Local energies for atoms coupled to cavities on a trigonal bipyramid

The bonds ⟨ij⟩ are 1–2, 1–3, 1–4, 1–5, 2–3, 2–4, 2–5, 3–4, 3–5. N bosonic excitations hop by −Σ t(bᵢ†bⱼ + bⱼ†bᵢ). On sites 4 and 5 a two-level atom holds at most one, at energy δ, and elsewhere a cavity holds any number, at energy 0. Enclose the lowest eigenvalue E₀ for
  (a) N = 5; t = 1 on 1–2, 1–3, 2–3 and 2 elsewhere; δ = 0
  (b) N = 5; t = 1; δ = −3

Bounds are rounded outwards (lower ones down, upper ones up). Percentages come from the rounded numbers as printed.

(a) Use the symmetric wavefunction ψ of the N positions, labelled by the sites' occupations. A hop from a site with n bosons then carries a factor n. No off-diagonal element is positive, so by Perron–Frobenius some ground state is nonnegative and has every symmetry. Up to the site permutations (1 2 3), (1 2) and (4 5), the amplitudes (with their weights) are ψ₁ on 50000 (3), ψ₂ on 41000 (30), ψ₃ on 40010 (30), ψ₄ on 32000 (60), ψ₅ on 31100 (60), ψ₆ on 31010 (240), ψ₇ on 30011 (60), ψ₈ on 22100 (90), ψ₉ on 22010 (180), ψ₁₀ on 21110 (360), ψ₁₁ on 21011 (360), ψ₁₂ on 11111 (120). The weight w counts the configurations that share an amplitude, times N!/Π nᵢ!. H is symmetric for the squared norm Σ wψ², and ⟨H⟩ = Σ wψ(Hψ)/Σ wψ². On the amplitudes, H acts as
  (Hψ)₁ = −10ψ₂ − 20ψ₃
  (Hψ)₂ = −ψ₁ − ψ₂ − 4ψ₃ − 4ψ₄ − 4ψ₅ − 16ψ₆
  (Hψ)₃ = −2ψ₁ − 4ψ₂ − 8ψ₆ − 8ψ₇
  (Hψ)₄ = −2ψ₂ − 3ψ₄ − 2ψ₅ − 8ψ₆ − 3ψ₈ − 12ψ₉
  (Hψ)₅ = −2ψ₂ − 2ψ₄ − 8ψ₆ − 6ψ₈ − 12ψ₁₀
  (Hψ)₆ = −2ψ₂ − ψ₃ − 2ψ₄ − 2ψ₅ − ψ₆ − 2ψ₇ − 3ψ₉ − 3ψ₁₀ − 6ψ₁₁
  (Hψ)₇ = −4ψ₃ − 8ψ₆ − 6ψ₁₁
  (Hψ)₈ = −2ψ₄ − 4ψ₅ − 4ψ₈ − 4ψ₉ − 16ψ₁₀
  (Hψ)₉ = −4ψ₄ − 4ψ₆ − 2ψ₈ − 4ψ₁₀ − 8ψ₁₁
  (Hψ)₁₀ = −2ψ₅ − 2ψ₆ − 4ψ₈ − 2ψ₉ − 4ψ₁₀ − 4ψ₁₁ − 4ψ₁₂
  (Hψ)₁₁ = −4ψ₆ − ψ₇ − 4ψ₉ − 4ψ₁₀ − 3ψ₁₁ − 2ψ₁₂
  (Hψ)₁₂ = −12ψ₁₀ − 6ψ₁₁
The row sums are −30, −30, −22, −30, −30, −22, −18, −30, −22, −22, −18, −18, so E₀ ≥ −30 (Gershgorin).

For any positive ψ, the lowest level is a weighted average of the entry-by-entry ratios Hψ/ψ, as the overlap of ψ with that nonnegative ground state shows. So the least ratio is a lower bound (Barta), while ⟨H⟩ is an upper bound. ψ = (6, 6, 4, 6, 6, 4, 3, 6, 4, 4, 3, 3) gives Hψ = (−140, −140, −92, −140, −140, −92, −66, −140, −92, −92, −66, −66), with ratios of about −23.33, −23.33, −23, −23.33, −23.33, −23, −22, −23.33, −23, −23, −22, −22. The least gives E₀ ≥ −70/3 ≥ −23.3334, and ⟨H⟩ = (−2520 − 25200 − 11040 − 50400 − 50400 − 88320 − 11880 − 75600 − 66240 − 132480 − 71280 − 23760)/(108 + 1080 + 480 + 2160 + 2160 + 3840 + 540 + 3240 + 2880 + 5760 + 3240 + 1080) = −940/41 ≤ −22.9268.

ψ = (17, 17, 11, 17, 17, 11, 8, 17, 11, 11, 8, 8) gives Hψ = (−390, −390, −254, −390, −390, −254, −180, −390, −254, −254, −180, −180), with ratios of about −22.94, −22.94, −23.09, −22.94, −22.94, −23.09, −22.5, −22.94, −23.09, −23.09, −22.5, −22.5. The least gives E₀ ≥ −254/11 ≥ −23.0910, and ⟨H⟩ = (−19890 − 198900 − 83820 − 397800 − 397800 − 670560 − 86400 − 596700 − 502920 − 1005840 − 518400 − 172800)/(867 + 8670 + 3630 + 17340 + 17340 + 29040 + 3840 + 26010 + 21780 + 43560 + 23040 + 7680) ≤ −22.9383.

Hence −23.0910 ≤ E₀ ≤ −22.9383, a gap of 0.67% of the trial energy's depth below the best unsymmetrized configuration (at 0). Numerically (uncertified) E₀ ≈ −22.9403, so the lower bound has 99% of the slack.

(b) Now
  (Hψ)₁ = −10ψ₂ − 10ψ₃
  (Hψ)₂ = −ψ₁ − ψ₂ − 2ψ₃ − 4ψ₄ − 4ψ₅ − 8ψ₆
  (Hψ)₃ = −ψ₁ − 2ψ₂ − 3ψ₃ − 8ψ₆ − 4ψ₇
  (Hψ)₄ = −2ψ₂ − 3ψ₄ − 2ψ₅ − 4ψ₆ − 3ψ₈ − 6ψ₉
  (Hψ)₅ = −2ψ₂ − 2ψ₄ − 4ψ₆ − 6ψ₈ − 6ψ₁₀
  (Hψ)₆ = −ψ₂ − ψ₃ − ψ₄ − ψ₅ − 4ψ₆ − ψ₇ − 3ψ₉ − 3ψ₁₀ − 3ψ₁₁
  (Hψ)₇ = −2ψ₃ − 4ψ₆ − 6ψ₇ − 6ψ₁₁
  (Hψ)₈ = −2ψ₄ − 4ψ₅ − 4ψ₈ − 2ψ₉ − 8ψ₁₀
  (Hψ)₉ = −2ψ₄ − 4ψ₆ − ψ₈ − 3ψ₉ − 4ψ₁₀ − 4ψ₁₁
  (Hψ)₁₀ = −ψ₅ − 2ψ₆ − 2ψ₈ − 2ψ₉ − 7ψ₁₀ − 2ψ₁₁ − 2ψ₁₂
  (Hψ)₁₁ = −2ψ₆ − ψ₇ − 2ψ₉ − 2ψ₁₀ − 9ψ₁₁ − 2ψ₁₂
  (Hψ)₁₂ = −6ψ₁₀ − 6ψ₁₁ − 6ψ₁₂
The row sums are −20, −20, −18, −20, −20, −18, −18, −20, −18, −18, −18, −18, so E₀ ≥ −20.

ψ = (6, 6, 5, 6, 6, 5, 5, 6, 5, 5, 5, 5) gives Hψ = (−110, −110, −93, −110, −110, −93, −90, −110, −93, −93, −90, −90), with ratios of about −18.33, −18.33, −18.6, −18.33, −18.33, −18.6, −18, −18.33, −18.6, −18.6, −18, −18. The least gives E₀ ≥ −93/5 = −18.6, and ⟨H⟩ = (−1980 − 19800 − 13950 − 39600 − 39600 − 111600 − 27000 − 59400 − 83700 − 167400 − 162000 − 54000)/(108 + 1080 + 750 + 2160 + 2160 + 6000 + 1500 + 3240 + 4500 + 9000 + 9000 + 3000) ≤ −18.3545.

ψ = (19, 19, 16, 19, 19, 16, 15, 19, 16, 16, 15, 15) gives Hψ = (−350, −350, −293, −350, −350, −293, −276, −350, −293, −293, −276, −276), with ratios of about −18.42, −18.42, −18.31, −18.42, −18.42, −18.31, −18.4, −18.42, −18.31, −18.31, −18.4, −18.4. The least gives E₀ ≥ −350/19 ≥ −18.4211, and ⟨H⟩ = (−19950 − 199500 − 140640 − 399000 − 399000 − 1125120 − 248400 − 598500 − 843840 − 1687680 − 1490400 − 496800)/(1083 + 10830 + 7680 + 21660 + 21660 + 61440 + 13500 + 32490 + 46080 + 92160 + 81000 + 27000) ≤ −18.3608.

Hence −18.4211 ≤ E₀ ≤ −18.3608, a gap of 0.49% of the trial energy's depth below the best unsymmetrized configuration (at −6). Numerically E₀ ≈ −18.3610, so the lower bound has over 99% of the slack.